Exactly solvable pieces for the spin-1/2 Heisenberg model on a 1/4-depleted triangular lattice, J = (−1/2, 1, 1)

Spins 1/2 sit on an infinite triangular lattice with 1/4 of its sites removed. Its 2D cell has nine sites (A, B1 to B6, C1, C2), and C2(1,−1) is C2 shifted by (1,−1) cells. Each cell's 18 bonds form three symmetry classes:
class 1, J₁ = −1/2: B1–C2(1,−1), B2–C1, B3–C2, B4–C1(0,−1), B5–C1(−1,0), B6–C2(0,−1) (making three-arm stars)
class 2, J₂ = 1: A–B1, A–B2, A–B3, A–B4, A–B5, A–B6 (making six-arm stars)
class 3, J₃ = 1: B1–B2, B1–B4, B2–B3, B3–B5, B4–B6, B5–B6 (making hexagons)
H = Σ J Sᵢ·Sⱼ counts each bond once, with ħ = 1. Bound the ground-state energy per site, e.

Decimal bounds are rounded outwards (lower ones down, upper ones up). Gaps and percentages come from the printed numbers.

Let cₖ be the mean of ⟨S·S⟩ over class k. The classes have 2/3, 2/3 and 2/3 bonds per site, so e = −(1/3)c₁ + (2/3)c₂ + (2/3)c₃. An operator inequality on a small piece, averaged over its symmetry copies, constrains c₁, c₂ and c₃ in any state. Minimizing e under such constraints gives a lower bound. A piece's sites are numbered as listed, and a sum of spins shares its letter with its quantum number.

Single bonds allow −3/4 ≤ c₁, c₂, c₃ ≤ 1/4, so e ≥ −13/12, with the optimum c = (1/4, −3/4, −3/4).

Stars.
(a) On the three-arm star {B1, A, B2, B4}, K = S₂+S₃+S₄ and T = S₁+K give S₁·K = (1/2)T(T+1) − (1/2)K(K+1) − 3/8, with minimum −5/4 at (K, T) = (3/2, 1) (next −3/4 at (1/2, 0), then 1/4 at (1/2, 1)). Its bonds 1–2 (class 2) and 1–3, 1–4 (class 3) give c₂ + 2c₃ ≥ −5/4, which the last optimum's −9/4 violates.
(b) On the six-arm star {A, B1, B2, B3, B4, B5, B6}, K = S₂+…+S₇ and T = S₁+K give S₁·K = (1/2)T(T+1) − (1/2)K(K+1) − 3/8, with minimum −2 at (K, T) = (3, 5/2) (next −3/2 at (2, 3/2), then −1 at (1, 1/2)). Its six bonds of class 2 give 6c₂ ≥ −2, which the last optimum's −9/2 violates.
By c₁ ≤ 1/4, (a) and (b), e = (1/3)(−c₁) + (1/3)(c₂ + 2c₃) + (1/18)(6c₂) ≥ −1/12 − 5/12 − 1/9 = −11/18, now at c = (1/4, −1/3, −11/24).

Simplices.
(c) On the triangle {A, B1, B2}, T = S₁+S₂+S₃ gives S₁·S₂ + S₁·S₃ + S₂·S₃ = (1/2)T(T+1) − 9/8, with minimum −3/4 at T = 1/2 (next 3/4 at 3/2). Its bonds 1–2, 1–3 (class 2) and 2–3 (class 3) give 2c₂ + c₃ ≥ −3/4, which the last optimum's −9/8 violates.
The new optimum also rests on a piece of an earlier kind.
(d) On the two-arm star {B1, B2, B4}, K = S₂+S₃ and T = S₁+K give S₁·K = (1/2)T(T+1) − (1/2)K(K+1) − 3/8, with minimum −1 at (K, T) = (1, 1/2) (next 0 at (0, 1/2), then 1/2 at (1, 3/2)). Its two bonds of class 3 give 2c₃ ≥ −1, which the last optimum's −11/12 satisfies.
By c₁ ≤ 1/4, (d) and (c), e = (1/3)(−c₁) + (1/6)(2c₃) + (1/3)(2c₂ + c₃) ≥ −1/12 − 1/6 − 1/4 = −1/2, now at c = (1/4, −1/8, −1/2).

Complete multipartite pieces gain nothing, as c = (1/4, −1/8, −1/2) still satisfies the one inequality kept for these pieces: 2c₂ + 2c₃ ≥ −2, from equal weights on the square {A, B1, B2, B4} (opposite corners first).

Pieces with weighted inner bonds.
(e) On the braced square {B1, A, B2, B4}, K = S₃+S₄, L = S₂+K and T = S₁+L give 3S₁·L + S₂·K = (3/2)T(T+1) − L(L+1) − (1/2)K(K+1) − 3/2, with minimum −13/4 at (K, L, T) = (1, 1/2, 0) and (1, 3/2, 1) (next −9/4 at (0, 1/2, 0)). Its bonds 1–2, 2–3, 2–4 (class 2) and 1–3, 1–4 (class 3), counted with their weights, give 5c₂ + 6c₃ ≥ −13/4, which the last optimum's −29/8 violates.
(f) On the three-triangle windmill {A, B1, B2, B3, B5, B4, B6}, K = S₂+S₃, L = S₄+S₅, M = S₆+S₇, N = K+L+M and T = S₁+N give 2S₁·N + S₆·S₇ + S₄·S₅ + S₂·S₃ = T(T+1) − N(N+1) + (1/2)M(M+1) + (1/2)L(L+1) + (1/2)K(K+1) − 3, with minimum −13/4 at (K, L, M, N, T) = (0, 0, 1, 1, 1/2), (0, 1, 1, 2, 3/2) and (1, 1, 1, 3, 5/2) (next −9/4), up to swapping like groups of sites. Its bonds 1–2, 1–3, 1–4, 1–5, 1–6, 1–7 (class 2) and 2–3, 4–5, 6–7 (class 3), counted with their weights, give 12c₂ + 3c₃ ≥ −13/4, which the last optimum's −3 satisfies.
By c₁ ≤ 1/4, (e) and (f), e = (1/3)(−c₁) + (2/19)(5c₂ + 6c₃) + (2/171)(12c₂ + 3c₃) ≥ −1/12 − 13/38 − 13/342 = −317/684, now at c = (1/4, −13/76, −91/228).

Trial states give upper bounds.
Point the spins in a plane, with A at 0°, B1 at 105°, B2 at 255°, B3 at 105°, B4 at 255°, B5 at 255°, B6 at 105°, C1 at 255°, C2 at 105° in every cell. Then c₁ = (1/4)cos 0°, c₂ = (1/4)cos 105° and c₃ = (1/4)cos 150°, so e ≤ −0.2708.
Put B2, B4, B5 and C1 down and A, B1, B3, B6 and C2 up in every cell. Then 0 of 6, 3 of 6 and 6 of 6 bonds are antiparallel, so c = (1/4, 0, −1/4) and e ≤ −1/4 = −0.25.
On each antiparallel bond, with i up and j down, now apply exp(−2iθ SˣᵢSʸⱼ), and write s = sin θ, u = cos θ. These gates commute, and a partner of spin S shortens a site's mean spin by u^(2S). Summing 2S over a site's partners gives m = 3 (A, B2, B4, B5), 2 (B1, B3, B6) and 0 (C1, C2). With g = uᵐ⁻¹, a gated bond's ⟨S·S⟩ is multiplied by gᵢgⱼ + s(gᵢ + gⱼ), and any other's by u^(2S) for each partner that its ends don't share:
  c₁ = (1/8)u² + (1/8)u³
  c₂ = (1/8)u − (1/8)u⁴ − (1/4)su²
  c₃ = −(1/4)u³ − (1/4)su − (1/4)su²
At s = 0.37, c ≈ (0.20812, −0.05683, −0.36623) and e ≤ −0.3514.
Or isolate the braced square {A, B2, B1, B3} and the two-arm star {B6, B4, B5}, repeated in every cell, and leave the other two spins unpolarized. Rotation-averaged ground states make all other bonds vanish. On {A, B2, B1, B3}, K = S₃+S₄ and T = S₁+S₂+K give S₁·S₂ + S₁·K + S₂·K = (1/2)T(T+1) − (1/2)K(K+1) − 3/4, with minimum −7/4 at (K, T) = (1, 0). On {B6, B4, B5}, the levels are those of (d). So e ≤ (−7/4 − 1)/9 = −11/36 < −0.3055.

Each row keeps the pieces above it, except in the last column. Gaps run from the exact fractions above to the −0.3514 of the gated state, relative to its magnitude.
pieces added | inequalities kept for these pieces (the strongest for each left side) | e ≥ | gap | e ≥ from these and single bonds
single bonds | 6 | −1.0834 | 208% | −1.0834
stars | 10 | −0.6112 | 74% | −0.6112
simplices | 1 | −0.5000 | 42% | −0.5834
complete multipartite pieces | 1 | −0.5000 | 42% | −0.7500
pieces with weighted inner bonds | 20 | −0.4635 | 32% | −0.4635
The last column also rests on:
  for simplices, e = (1/3)(−c₁) + (1/3)c₃ + (1/3)(2c₂ + c₃) ≥ −1/12 − 1/4 − 1/4 = −7/12
  for complete multipartite pieces, e = (1/3)(−c₁) + (1/3)(2c₂ + 2c₃) ≥ −1/12 − 2/3 = −3/4
Of the inequalities kept in all rows together, 25 aren't printed above, as no bound in the table needs them.

So −0.4635 ≤ e ≤ −0.3514. The gated state leaves slack 0.0419 in c₁ ≤ 1/4, 0.7685 in (e) and 1.4694 in (f). Multiplied by 1/3, 2/19 and 2/171, that is 12.5%, 72.2% and 15.3% of the gap of 0.1121. With e ≤ −0.3514, single bonds and the lettered inequalities force c₁ ≥ −0.087; −0.228 ≤ c₂ ≤ 0.098; −0.500 ≤ c₃ ≤ −0.175.

Varying J₃ alone needs no new inequality. The bound is then a broken line:
J₃ | optimal c | e ≥
0 to 1/4 | (1/4, −1/3, 1/4) | −11/36 + (1/6)J₃
1/4 to 6/5 | (1/4, −13/76, −91/228) | −15/76 − (91/342)J₃
6/5 to 2 | (1/4, −1/20, −1/2) | −7/60 − (1/3)J₃